Temple's inequality for a linear rotor in an axial field

(a) A linear rotor has H = L² + V with V = −cos θ + (1/2) cos³θ, in units of its rotational constant. E₀ is its lowest energy with L_z = 1. Enclose E₀ from the mean and variance of H in simple states, with a proved bound on the next level.
(b) As in (a), with V = −cos θ + cos³θ.
(c) As in (a), with V = −cos θ + 4 cos³θ.

Bounds are rounded outwards (lower ones down, upper ones up), and energy variances are rounded up. Gaps and percentages come from the rounded numbers as printed.

(a) Writing ψ = f(θ) sin θ e^(iϕ) turns H into −∇² + V on f, where ∇²f = f″ + 3f′ cot θ, with weight sin³θ, and V gains the constant 2. With c = cos θ ∈ [−1, 1] and the constant 2 included, V = c³/2 − c + 2.

Let E₁ be the next level in this sector. Without V, level n is n(n + 3). Since
  V − 7/5 = c³/2 − c + 3/5 = (c − 4/5)²(c/2 + 4/5) + (11/125 − c/25) ≥ 0
min–max gives E₁ ≥ 4 + 7/5 = 27/5.

If E₁ ≥ ρ, then (H − E₀)(H − ρ) ≥ 0, so a state of mean energy η < ρ and variance σ² gives Temple's bounds η − σ²/(ρ − η) ≤ E₀ ≤ η. Take ρ = 27/5.

For f = 1 + c/5, (H − 2)f = c⁴/10 + c³/2 − c²/5 − c/5. Averaging over the normalized measure, ⟨cⁿ⁺²⟩/⟨cⁿ⟩ = (n + 1)/(n + 5) and odd moments vanish, so ⟨c²⟩ = 1/5, ⟨c⁴⟩ = 3/35, ⟨c⁶⟩ = 1/21 and ⟨c⁸⟩ = 1/33. Then
  ‖f‖² = ⟨c²/25 + 2c/5 + 1⟩ = 1/125 + 1 = 126/125
  (f, (H − 2)f) = ⟨c⁵/50 + c⁴/5 + 23c³/50 − 6c²/25 − c/5⟩ = 3/175 − 6/125 = −27/875
  ‖(H − 2)f‖² = ⟨c⁸/100 + c⁷/10 + 21c⁶/100 − 6c⁵/25 − 4c⁴/25 + 2c³/25 + c²/25⟩ = 1/3300 + 1/100 − 12/875 + 1/125 = 53/11550
so η = 2 + (−27/875)/(126/125) = 193/98 and σ² = (53/11550)/(126/125) − (3/98)² < 0.00362. Thus E₀ ≥ 193/98 − 0.00362/(27/5 − 193/98) > 1.96833.

So 1.96833 ≤ E₀ ≤ 1.96939, a gap of 0.042% of the height above the bottom of the well (2.51). Numerically (uncertified) E₀ ≈ 1.969145. On the same scale the lower bound misses it by 0.032%, and the upper by 0.0098%. Weinstein's η − σ, which is first order in σ, gives only E₀ ≥ 1.90922 for this state.

(b) With c = cos θ ∈ [−1, 1] and the constant 2 included, V = c³ − c + 2.

Without V, level n is n(n + 3). Since
  V − 8/5 = c³ − c + 2/5 = (c − 3/5)²(c + 11/10) + (1/10)(c − 1/5)² ≥ 0
min–max gives E₁ ≥ 4 + 8/5 = 28/5.

Take ρ = 28/5.

For f = 1 + c/8, (H − 2)f = c⁴/8 + c³ − c²/8 − c/2. Averaging over the normalized measure, ⟨cⁿ⁺²⟩/⟨cⁿ⟩ = (n + 1)/(n + 5) and odd moments vanish, so ⟨c²⟩ = 1/5, ⟨c⁴⟩ = 3/35, ⟨c⁶⟩ = 1/21 and ⟨c⁸⟩ = 1/33. Then
  ‖f‖² = ⟨c²/64 + c/4 + 1⟩ = 1/320 + 1 = 321/320
  (f, (H − 2)f) = ⟨c⁵/64 + c⁴/4 + 63c³/64 − 3c²/16 − c/2⟩ = 3/140 − 3/80 = −9/560
  ‖(H − 2)f‖² = ⟨c⁸/64 + c⁷/4 + 31c⁶/32 − 3c⁵/8 − 63c⁴/64 + c³/8 + c²/4⟩ = 1/2112 + 31/672 − 27/320 + 1/20 = 113/9240
so η = 2 + (−9/560)/(321/320) = 1486/749 and σ² = (113/9240)/(321/320) − (12/749)² < 0.012. Thus E₀ ≥ 1486/749 − 0.012/(28/5 − 1486/749) > 1.9806.

So 1.9806 ≤ E₀ ≤ 1.9840, a gap of 0.14% of the height above the bottom of the well (2.37). Numerically (uncertified) E₀ ≈ 1.98313. On the same scale the lower bound misses it by 0.11%, and the upper by 0.037%. Weinstein's η − σ, which is first order in σ, gives only E₀ ≥ 1.8744 for this state.

(c) With c = cos θ ∈ [−1, 1] and the constant 2 included, V = 4c³ − c + 2.

Without V, level n is n(n + 3). Since
  V + 1 = 4c³ − c + 3 = (c + 1)[4(c − 1/2)² + 2] ≥ 0
min–max gives E₁ ≥ 4 − 1 = 3.

Take ρ = 3.

For f = 1, (H − 2)f = 4c³ − c. Averaging over the normalized measure, ⟨cⁿ⁺²⟩/⟨cⁿ⟩ = (n + 1)/(n + 5) and odd moments vanish, so ⟨c²⟩ = 1/5, ⟨c⁴⟩ = 3/35 and ⟨c⁶⟩ = 1/21. Then
  (f, (H − 2)f) = ⟨4c³ − c⟩ = 0
  ‖(H − 2)f‖² = ⟨16c⁶ − 8c⁴ + c²⟩ = 16/21 − 24/35 + 1/5 = 29/105
so η = 2 and σ² = 29/105. Thus E₀ ≥ 2 − (29/105)/(3 − 2) = 181/105 > 1.723.

So 1.723 ≤ E₀ ≤ 2.000, a gap of 5.6% of the height above the bottom of the well (4.96). Numerically (uncertified) E₀ ≈ 1.9642. On the same scale the lower bound misses it by 4.9%, and the upper by 0.72%. Weinstein's η − σ, which is first order in σ, gives only E₀ ≥ 1.474 for this state.